A characteristic polynomial for the Bose–Hubbard model on an octahedron

The bonds ⟨ij⟩ are 1–2, 1–3, 1–4, 1–5, 2–3, 2–4, 2–6, 3–5, 3–6, 4–5, 4–6, 5–6. N bosons have H = −Σ t(bᵢ†bⱼ + bⱼ†bᵢ) + Σ U nᵢ(nᵢ − 1)/2. Enclose the lowest eigenvalue E₀ for
  (a) N = 2; t = 1; U = 2
  (b) N = 2; t = 2; U = 1
  (c) N = 2; t = 1; U = 4
  (d) N = 2; t = 1; U = −2

Bounds are rounded outwards (lower ones down, upper ones up). Percentages come from the rounded numbers as printed.

(a) Use the symmetric wavefunction ψ of the N positions, labelled by the sites' occupations. A hop from a site with n bosons then carries a factor n. No off-diagonal element is positive, so by Perron–Frobenius some ground state is nonnegative and has every symmetry. Up to the site permutations (1 2 3 6 5 4), (1 6) and (1 2 6 5), the amplitudes (with their weights) are ψ₁ on 200000 (6), ψ₂ on 110000 (24), ψ₃ on 100001 (6). The weight w counts the configurations that share an amplitude, times N!/Π nᵢ!. H is symmetric for the squared norm Σ wψ², and ⟨H⟩ = Σ wψ(Hψ)/Σ wψ². On the amplitudes, H acts as
  (Hψ)₁ = 2ψ₁ − 8ψ₂
  (Hψ)₂ = −2ψ₁ − 4ψ₂ − 2ψ₃
  (Hψ)₃ = −8ψ₂
The sums of the principal minors, size by size, are 2 − 4 = −2; −24 − 16 = −40; −32. So q(x) = det(x − H) = x³ + 2x² − 40x + 32.

Expand about a whole number just below the spectrum: q(−8 + u) = u³ − 22u² + 120u − 32. The roots u are real because H is Hermitian, and positive because the signs alternate. With cₖ the coefficient of uᵏ, Σ 1/u = −c₁/c₀ and Σ 1/u² = (c₁² − 2c₀c₂)/c₀², and each sum exceeds the term of the lowest root. Σ 1/u = 15/4 gives E₀ ≥ −7.7334 (Newton's step), and Σ 1/u² = (120² − 2·32·22)/32² gives E₀ ≥ −8 + 32/√12992 ≥ −7.7193. The quotient of the sums is a weighted mean of the roots, so E₀ ≤ −8 + 120·32/12992 ≤ −7.7044. The trial state ψ = (4, 5, 5) has Hψ = (−32, −38, −40) and ⟨H⟩ = (−768 − 4560 − 1200)/(96 + 600 + 150) = −1088/141 ≤ −7.7163.

Hence −7.7193 ≤ E₀ ≤ −7.7163, a gap of 0.039% of the trial energy's depth below the best unsymmetrized configuration (at 0). Numerically (uncertified) E₀ ≈ −7.71905, so the upper bound has 92% of the slack.

(b) Now
  (Hψ)₁ = ψ₁ − 16ψ₂
  (Hψ)₂ = −4ψ₁ − 8ψ₂ − 4ψ₃
  (Hψ)₃ = −16ψ₂
The minors add to 1 − 8 = −7; −72 − 64 = −136; −64. So q(x) = x³ + 7x² − 136x + 64.

Now q(−16 + u) = u³ − 41u² + 408u − 64. Σ 1/u = 51/8 gives E₀ ≥ −15.8432, and Σ 1/u² = (408² − 2·64·41)/64² gives E₀ ≥ −16 + 64/√161216 ≥ −15.8407. Their quotient gives E₀ ≤ −16 + 408·64/161216 ≤ −15.8380. The trial state ψ = (1, 1, 1) has Hψ = (−15, −16, −16) and ⟨H⟩ = (−90 − 384 − 96)/(6 + 24 + 6) = −95/6 ≤ −15.8333.

Hence −15.8407 ≤ E₀ ≤ −15.8380, a gap of 0.017% of the upper bound's depth below the best unsymmetrized configuration (at 0). Numerically E₀ ≈ −15.84059, so the upper bound has 96% of the slack.

(c) Now
  (Hψ)₁ = 4ψ₁ − 8ψ₂
  (Hψ)₂ = −2ψ₁ − 4ψ₂ − 2ψ₃
  (Hψ)₃ = −8ψ₂
The minors add to 4 − 4 = 0; −32 − 16 = −48; −64. So q(x) = x³ − 48x + 64.

Now q(−8 + u) = u³ − 24u² + 144u − 64. Σ 1/u = 9/4 gives E₀ ≥ −7.5556, and Σ 1/u² = (144² − 2·64·24)/64² gives E₀ ≥ −8 + 64/√17664 ≥ −7.5185. Their quotient gives E₀ ≤ −8 + 144·64/17664 ≤ −7.4782. The trial state ψ = (2, 3, 3) has Hψ = (−16, −22, −24) and ⟨H⟩ = (−192 − 1584 − 432)/(24 + 216 + 54) = −368/49 ≤ −7.5102.

Hence −7.5185 ≤ E₀ ≤ −7.5102, a gap of 0.11% of the trial energy's depth below the best unsymmetrized configuration (at 0). Numerically E₀ ≈ −7.51754, so the upper bound has 88% of the slack.

(d) Now
  (Hψ)₁ = −2ψ₁ − 8ψ₂
  (Hψ)₂ = −2ψ₁ − 4ψ₂ − 2ψ₃
  (Hψ)₃ = −8ψ₂
The minors add to −2 − 4 = −6; −8 − 16 = −24; 32. So q(x) = x³ + 6x² − 24x − 32.

Now q(−9 + u) = u³ − 21u² + 111u − 59. Σ 1/u = 111/59 gives E₀ ≥ −8.4685, and Σ 1/u² = (111² − 2·59·21)/59² gives E₀ ≥ −9 + 59/√9843 ≥ −8.4054. Their quotient gives E₀ ≤ −9 + 111·59/9843 ≤ −8.3346. The trial state ψ = (5, 4, 4) has Hψ = (−42, −34, −32) and ⟨H⟩ = (−1260 − 3264 − 768)/(150 + 384 + 96) = −42/5 = −8.4.

Hence −8.4054 ≤ E₀ ≤ −8.4, a gap of 0.084% of the trial energy's depth below the best unsymmetrized configuration (at −2). Numerically E₀ ≈ −8.40294, so the upper bound has 54% of the slack.